The spinless Salpeter equation for two quarks of mass 0.25 GeV in a three-quarter-power potential

In the continuum in three dimensions (ħ = c = 1, r in GeV⁻¹), H = 2√(p² + 0.0625) + V(r), with V = −0.6/r^(3/4) + 0.3r^(3/4). Bound the lowest level E for ℓ = 0, 1 and 2. Gaps are relative to the kinetic energy, without the rest mass.

Bounds are rounded outwards (lower ones down, upper ones up). Gaps and other percentages come from the printed numbers.

Two local substitutes for the root give lower bounds. One is Herbst's inequality, which in the sector ℓ is |p| ≥ C/r with C = 2Γ(ℓ/2 + 1)²/Γ(ℓ/2 + ½)². It's applied after √(p² + 0.0625) ≥ s|p| + 0.25√(1 − s²) for any s in [0, 1]. The other uses that the square root is operator monotone: for any φ(r), 0.0625 + p² ≥ M = 0.0625 + φ′ + (2ℓ + 2)φ/r − φ², so H ≥ V + 2√M if M ≥ 0. From above, the root lies below each tangent (0.0625 + p² + μ²)/(2μ), which gives a Schrödinger operator, and Ritz's method can take it exactly in momentum space. All bounds are proved in interval arithmetic. Brackets show the gap to the best bound on the other side.

For ℓ = 0, where the kinetic energy is about 0.522 (uncertified):
- With C = 2/π and s = 0.84, V + 1.68C/r ≥ 0.6727, with its minimum at r ≈ 1.7, and the mass adds about 0.27129, so E ≥ 0.943 (75%).
- φ = 0.5/r gives M = 0.25/r² + 0.0625 and E ≥ 0.789 (105%), tightest at r ≈ 1.3.
- φ = 0.26/r + 0.196r e^(−0.2r) gives M = 0.1924/r² + 0.0625 + 0.48608e^(−0.2r) − 0.0392r e^(−0.2r) − 0.038416r²e^(−0.4r) and E ≥ 1.242 (18%), tightest at r ≈ 1.0.
- φ = 0.009/r + 0.2r e^(−0.2r) + 0.216e^(−0.5r) gives M = 0.008919/r² + 0.0625 + 0.5964e^(−0.2r) − 0.04r e^(−0.2r) − 0.04r²e^(−0.4r) + 0.428112e^(−0.5r)/r − 0.108e^(−0.5r) − 0.0864r e^(−0.7r) − 0.046656e^(−r) and E ≥ 1.292 (8.3%), tightest at r ≈ 0.97 and 3.5.
- The best φ solves a Klein–Gordon problem: a validated node count shows 0.0625 + p² ≥ max(1.302 − V, 0)²/4, so E ≥ 1.302 (6.4%).
- The nonrelativistic tangent μ = 0.25 adds 0.5 to the level of p²/0.25 + V, at most 1.0488, so E ≤ 1.549 (47%).
- The tangent μ = 0.5 adds 0.625 to the level of p²/0.5 + V, at most 0.7746, so E ≤ 1.400 (19%).
- The radial function e^(−0.51r) has ⟨V⟩ ≈ 0.3087 and ⟨p²⟩ = 0.2601, so Jensen's inequality would put its kinetic term below 1.1360. Its momentum density, ∝ p²/(p² + 0.2601)⁴, gives about 1.0289, so E ≤ 1.338 (6.9%).
- Polynomials of 4, 6 and 8 terms times e^(−r) give E ≤ 1.33643, 1.33550 and 1.33546 (1.8 s).
So 1.302 ≤ E ≤ 1.33546, a gap of 6.4%. The last Ritz step gained 0.12% of that.

For ℓ = 1, where the kinetic energy is about 0.605 (uncertified):
- With C = π/2 and s = 0.87, V + 1.74C/r ≥ 1.3137, with its minimum at r ≈ 3.6, and the mass adds about 0.2465, so E ≥ 1.560 (43%).
- φ = 1.5/r gives M = 2.25/r² + 0.0625 and E ≥ 1.525 (49%), tightest at r ≈ 3.5.
- φ = 0.07/r + 0.22r e^(−0.2r) gives M = 0.2051/r² + 0.0625 + 1.0692e^(−0.2r) − 0.044r e^(−0.2r) − 0.0484r²e^(−0.4r) and E ≥ 1.760 (10%), tightest at r ≈ 4.9.
- φ = 0.13/r + 0.162r e^(−0.2r) + 11r/(400 + r²) gives M = 0.3731/r² + 0.0625 + 0.76788e^(−0.2r) − 0.0324r e^(−0.2r) − 0.026244r²e^(−0.4r) + 52.14/(400 + r²) − 3.564r²e^(−0.2r)/(400 + r²) − 143r²/(400 + r²)² and E ≥ 1.797 (3.9%), tightest at r ≈ 1.7 and 4.9.
- The best φ gives E ≥ 1.807 (2.3%).
- The nonrelativistic tangent μ = 0.25 adds 0.5 to the level of p²/0.25 + V, at most 1.5780, so E ≤ 2.078 (45%).
- The tangent μ = 0.55 adds about 0.6636 to the level of p²/0.55 + V, at most 1.2026, so E ≤ 1.867 (9.9%).
- The radial function r e^(−0.54r) has ⟨V⟩ ≈ 0.7101 and ⟨p²⟩ = 0.2916, so Jensen's inequality would put its kinetic term below 1.1902. Its momentum density, ∝ p⁴/(p² + 0.2916)⁶, gives about 1.1159, so E ≤ 1.826 (3.1%).
- Polynomials of 4, 6 and 8 terms times r e^(−0.8r) give E ≤ 1.82086, 1.82082 and 1.82082 (2.0 s).
So 1.807 ≤ E ≤ 1.82082, a gap of 2.3%. The last Ritz step gained under 0.1% of that.

For ℓ = 2, where the kinetic energy is about 0.701 (uncertified):
- With C = 8/π and s = 0.9, V + 1.8C/r ≥ 1.74, with its minimum at r ≈ 5.1, and the mass adds about 0.2179, so E ≥ 1.957 (30%).
- φ = 2.5/r gives M = 6.25/r² + 0.0625 and E ≥ 1.941 (32%), tightest at r ≈ 5.0.
- φ = 0.48/r + 9.8r/(100 + r²) gives M = 2.1696/r² + 0.0625 + 59.192/(100 + r²) − 115.64r²/(100 + r²)² and E ≥ 2.146 (2.7%), tightest at r ≈ 4.5.
- φ = 0.04/r + 9.77r/(100 + r²) + 0.478r/(4 + r²) gives M = 0.1984/r² + 0.0625 + 3.30776/(4 + r²) + 67.6084/(100 + r²) − 1.184484r²/(4 + r²)² − 9.34012r²/((100 + r²)(4 + r²)) − 114.9929r²/(100 + r²)² and E ≥ 2.151 (2.0%), tightest at r ≈ 3.4 and 6.5.
- The best φ gives E ≥ 2.1564 (1.2%).
- The nonrelativistic tangent μ = 0.25 adds 0.5 to the level of p²/0.25 + V, at most 1.98137, so E ≤ 2.4814 (46%).
- The tangent μ = 0.6 adds about 0.70417 to the level of p²/0.6 + V, at most 1.49888, so E ≤ 2.2031 (6.7%).
- The radial function r² e^(−0.58r) has ⟨V⟩ ≈ 0.96769 and ⟨p²⟩ = 0.3364, so Jensen's inequality would put its kinetic term below 1.26318. Its momentum density, ∝ p⁶/(p² + 0.3364)⁸, gives about 1.20265, so E ≤ 2.1704 (2.0%).
- Polynomials of 4, 6 and 8 terms times r² e^(−0.8r) give E ≤ 2.164766, 2.164744 and 2.164744 (2.0 s).
So 2.1564 ≤ E ≤ 2.164744, a gap of 1.2%. The last Ritz step gained under 0.1% of that.

The step from ℓ = 0 to ℓ = 1 is therefore between 0.471 and 0.519 GeV.